Counting the levels of a Green–Sellin–Zachor potential

In the continuum in three dimensions, H = −½∇² + V(r) in atomic units, with V(r) = −(1 + 5/(1 + 0.5(e^(2r) − 1)))/r. For E = −0.01, −0.02 and −0.04, limit the number N(ℓ) of levels below E with angular momentum ℓ, and the total Σ(2ℓ + 1)N(ℓ).

Limits and their constants are rounded outwards to the digits shown (lower ones down, upper ones up), before being turned into whole counts; bounds on q may have an extra margin. The tables' limits and the percentages come from the printed numbers.

In t = ln r, N(ℓ) counts the levels of −d²/dt² − q below −λ², where λ = ℓ + ½ and q = r²(E − V)/0.5. At E = −0.01, q = r(2 − 0.02r + 20/(1 + e^(2r))), which peaks at r ≈ 50 and vanishes at 100. As q ≤ 50.01 ≤ 7.5², only ℓ ≤ 6 can count (Hardy). Each nodal interval needs its own share of ∫q₊^p dt, where q₊ = max(q, 0) (Bargmann for p = 1, otherwise Glaser–Martin–Grosse–Thirring):
∫q₊ dt ≈ 106.93, times 1/2, gives N ≤ 53.47/λ
∫q₊² dt ≈ 3362.5, times 3/16, gives N ≤ 630.5/λ³
∫q₊⁴ dt ≈ 5714900, times 945/8192, gives N ≤ 659300/λ⁷
∫√q₊ dt ≈ 25.677, times 2/π, gives N ≤ 16.35, as V is monotonic (Calogero–Cohn)
Solvable wells in t, with y ∝ r^b, give both limits. Morse's c + A(2y − y²) has ⌈(√A − √(λ² − c))/|b| − ½⌉ levels. A negative count means none. Interval arithmetic proves:
(a) Aimed at ℓ = 0, y = r/50 allows q ≥ 50(2y − y²), so N ≥ ⌈6.571 − λ⌉.
(b) Aimed at ℓ = 4, y = r/50 allows q ≤ 3.01 + 47(2y − y²), so N ≤ ⌈6.356 − √(λ² − 3.01)⌉ for λ² > 3.01.
(c) Aimed at ℓ = 0, y = (r/43)^(3/4) allows q ≤ 0.11 + 55(2y − y²), so N ≤ ⌈9.389 − 4√(λ² − 0.11)/3⌉.
The table has the three integral limits that depend on λ, which are to be rounded down, and the lettered ones, which are to be rounded up. Then come the range that all the limits prove, Calogero and Cohn's included, and the true N from a validated node count.
ℓ | p=1 | p=2 | p=4 | (a) | (b) | (c) | proved | N
0 | 106.94 | 5050 | 84400000 | 6.07 | none | 8.90 | 7–9 | 8
1 | 35.7 | 187 | 38600 | 5.07 | none | 7.44 | 6–8 | 6
2 | 21.4 | 40.4 | 1090 | 4.07 | 4.56 | 6.09 | 5 | 5
3 | 15.3 | 14.8 | 103 | 3.07 | 3.32 | 4.75 | 4 | 4
4 | 11.9 | 6.92 | 17.7 | 2.07 | 2.21 | 3.41 | 3 | 3
5 | 9.73 | 3.79 | 4.34 | 1.07 | 1.14 | 2.07 | 2 | 2
6 | 8.23 | 2.30 | 1.35 | 0.07 | 0.10 | 0.74 | 1 | 1
The total, 141, is bracketed by 7 + 18 + 25 + 28 + 27 + 22 + 13 = 140 and 9 + 24 + 25 + 28 + 27 + 22 + 13 = 148. For ℓ ≤ 6, Bargmann alone allows 723, and all the integrals 342. Numerically, as λ rises from ½, N drops at λ ≈ 0.62, 1.36, 1.87, 2.58, 3.57, 4.57, 5.57 and 6.57. These have Σλ ≈ 26.71 and Σλ³ ≈ 623.8, which are 50% and 99% of their Lieb–Thirring limits, 53.47 and 630.5.

At E = −0.02, q = r(2 − 0.04r + 20/(1 + e^(2r))), which peaks at r ≈ 25 and vanishes at 50.0. As q ≤ 25.01 ≤ 5.5², only ℓ ≤ 4 can count. The integrals are about 56.931, 862.35, 357710 and 19.175, so N ≤ 28.47/λ, 161.7/λ³, 41270/λ⁷ and 12.21.
(a) Aimed at ℓ = 0, y = r/25 allows q ≥ 25(2y − y²), so N ≥ ⌈4.500 − λ⌉.
(b) Aimed at ℓ = 3, y = r/25 allows q ≤ 3.01 + 22(2y − y²), so N ≤ ⌈4.191 − √(λ² − 3.01)⌉ for λ² > 3.01.
(c) Aimed at ℓ = 0, y = (r/21)^(2/3) allows q ≤ 26(2y − y²), so N ≤ ⌈7.149 − 3λ/2⌉.
ℓ | p=1 | p=2 | p=4 | (a) | (b) | (c) | proved | N
0 | 56.94 | 1300 | 5290000 | 4.00 | none | 6.40 | 4–7 | 6
1 | 18.98 | 47.92 | 2420 | 3.00 | none | 4.90 | 3–5 | 4
2 | 11.4 | 10.4 | 67.7 | 2.00 | 2.40 | 3.40 | 2–3 | 3
3 | 8.14 | 3.78 | 6.42 | 1.00 | 1.16 | 1.90 | 1–2 | 2
4 | 6.33 | 1.78 | 1.11 | 0.00 | 0.04 | 0.40 | 0–1 | 1
The total, 56, is bracketed by 4 + 9 + 10 + 7 = 30 and 7 + 15 + 15 + 14 + 9 = 60.

At E = −0.04, q = 2r(1 − 0.04r + 10/(1 + e^(2r))), which peaks at r ≈ 12 and vanishes at 25.0. As q ≤ 12.51 ≤ 4.5², only ℓ ≤ 3 can count. The integrals are about 31.931, 236.99, 22855 and 14.583, so N ≤ 15.97/λ, 44.44/λ³, 2637/λ⁷ and 9.29.
(a) Aimed at ℓ = 0, y = r/12 allows q ≥ 12(2y − y²), so N ≥ ⌈2.964 − λ⌉.
(b) Aimed at ℓ = 2, y = r/12 allows q ≤ 3.1 + 9.5(2y − y²), so N ≤ ⌈2.583 − √(λ² − 3.1)⌉ for λ² > 3.1.
(c) Aimed at ℓ = 0, y = (r/9.8)^(2/3) allows q ≤ 15(2y − y²), so N ≤ ⌈5.310 − 3λ/2⌉.
ℓ | p=1 | p=2 | p=4 | (a) | (b) | (c) | proved | N
0 | 31.94 | 356 | 338000 | 2.46 | none | 4.56 | 3–5 | 4
1 | 10.7 | 13.2 | 155 | 1.46 | none | 3.06 | 2–4 | 3
2 | 6.39 | 2.85 | 4.33 | 0.46 | 0.81 | 1.56 | 1 | 1
3 | 4.57 | 1.04 | 0.41 | −0.54 | −0.44 | 0.06 | 0 | 0
The total, 18, is bracketed by 3 + 6 + 5 = 14 and 5 + 12 + 5 = 22.